Three lower bounds compared for a well with exponential walls

A particle on the line has H = −d²/dx² + V with V = (1/10)e^(−2x) − e^(−x) + e^(2x) (ħ²/2m = 1). E₀ is its lowest energy. Bound E₀ by a solvable potential, by a factorization and by Temple's inequality.

Bounds are rounded outwards (lower ones down, upper ones up), and energy variances are rounded up. Gaps, percentages and ratios of misses come from the rounded numbers as printed.

Put y = e^(−x) > 0, so that y′ = −y and V = y²/10 − y + 1/y².

The Morse potential V₀ = 25y²/256 − 65y/64 has levels eₙ = −(9/8 − n)² for n < 9/8, and a continuum from 0. Since
  y²(V − V₀ − 3/20) = 3y⁴/1280 + y³/64 − 3y²/20 + 1 = (y − 4)²(3y²/1280 + y/32 + 1/16) + y³/320 ≥ 0
min–max gives E₀ ≥ −81/64 + 3/20 = −357/320.

For real W(x), integrating ‖ψ′ + Wψ‖² by parts gives H = A†A + U, with A = d/dx + W and U = V + W′ − W². As A†A ≥ 0, E₀ ≥ inf U, and a number lies under U if the difference can be written with no negative term. With W = ky + b + a/y, U = (1/10 − k²)y² − (2bk + k + 1)y − 2ak − b² + (a − 2ab)/y + (1 − a²)/y², and inf U is largest near a = 0.709, b = 1.01 and k = −0.310. For W = −31y/100 + 101/100 + 71/(100y),
  W′ = 31y/100 + 71/(100y) and W² = 961y²/10000 − 3131y/5000 + 5799/10000 + 7171/(5000y) + 5041/(10000y²)
  U = 39y²/10000 − 319y/5000 − 5799/10000 − 3621/(5000y) + 4959/(10000y²)
  y²(U + 233/250) = 39y⁴/10000 − 319y³/5000 + 3521y²/10000 − 3621y/5000 + 4959/10000 = (39/10000)(y² − 319y/39 + 11)² + (49/9375)(y − 15/7)² + 6y²/40625 ≥ 0
so E₀ ≥ −233/250 = −0.932.

Let E₁ be the next level. The Morse potential V₀ = 9y²/100 − 63y/50 has levels eₙ = −(8/5 − n)² for n < 8/5, and a continuum from 0. Since
  y²(V − V₀ − 4/5) = y⁴/100 + 13y³/50 − 4y²/5 + 1 = y(y − 2)²(y/100 + 3/10) + (9/25)(y − 5/3)² ≥ 0
min–max gives E₁ ≥ −9/25 + 4/5 = 11/25 > 2/5. If E₁ ≥ ρ, then (H − E₀)(H − ρ) ≥ 0, so a state of mean energy η < ρ and variance σ² gives Temple's bounds η − σ²/(ρ − η) ≤ E₀ ≤ η.

For ψ = φ = y^(9/4) e^(−y/2), (H + 81/16)ψ = (−3y²/20 + 7y/4 + 1/y²)φ. Averaging over the normalized φ², ⟨yⁿ⁺¹⟩/⟨yⁿ⟩ = (2n + 9)/2, so ⟨1/y⁴⟩ = 16/105, ⟨1/y²⟩ = 4/35, ⟨1/y⟩ = 2/7, ⟨y⟩ = 9/2, ⟨y²⟩ = 99/4, ⟨y³⟩ = 1287/8 and ⟨y⁴⟩ = 19305/16. Then
  (ψ, (H + 81/16)ψ) = ⟨−3y²/20 + 7y/4 + 1/y²⟩ = −297/80 + 63/8 + 4/35 = 479/112
  ‖(H + 81/16)ψ‖² = ⟨9y⁴/400 − 21y³/40 + 49y²/16 − 3/10 + 7/(2y) + 1/y⁴⟩ = 34749/1280 − 27027/320 + 4851/64 − 3/10 + 1 + 16/105 = 519793/26880
so η = −81/16 + 479/112 = −11/14 and σ² = 519793/26880 − (479/112)² < 1.05. Thus E₀ ≥ −11/14 − 1.05/(2/5 + 11/14) = −971/581 > −1.672.

So −0.932 ≤ E₀ ≤ −0.785, a gap of 9.5% of the zero-point energy (1.54). Numerically (uncertified) E₀ ≈ −0.9158. On the same scale the lower bounds −1.116, −0.932 and −1.672 miss it by 13%, 1.1% and 49%, and the upper by 8.5%. Here the factorization comes 0.2002/0.0162 ≈ 12 times closer than the solvable potential.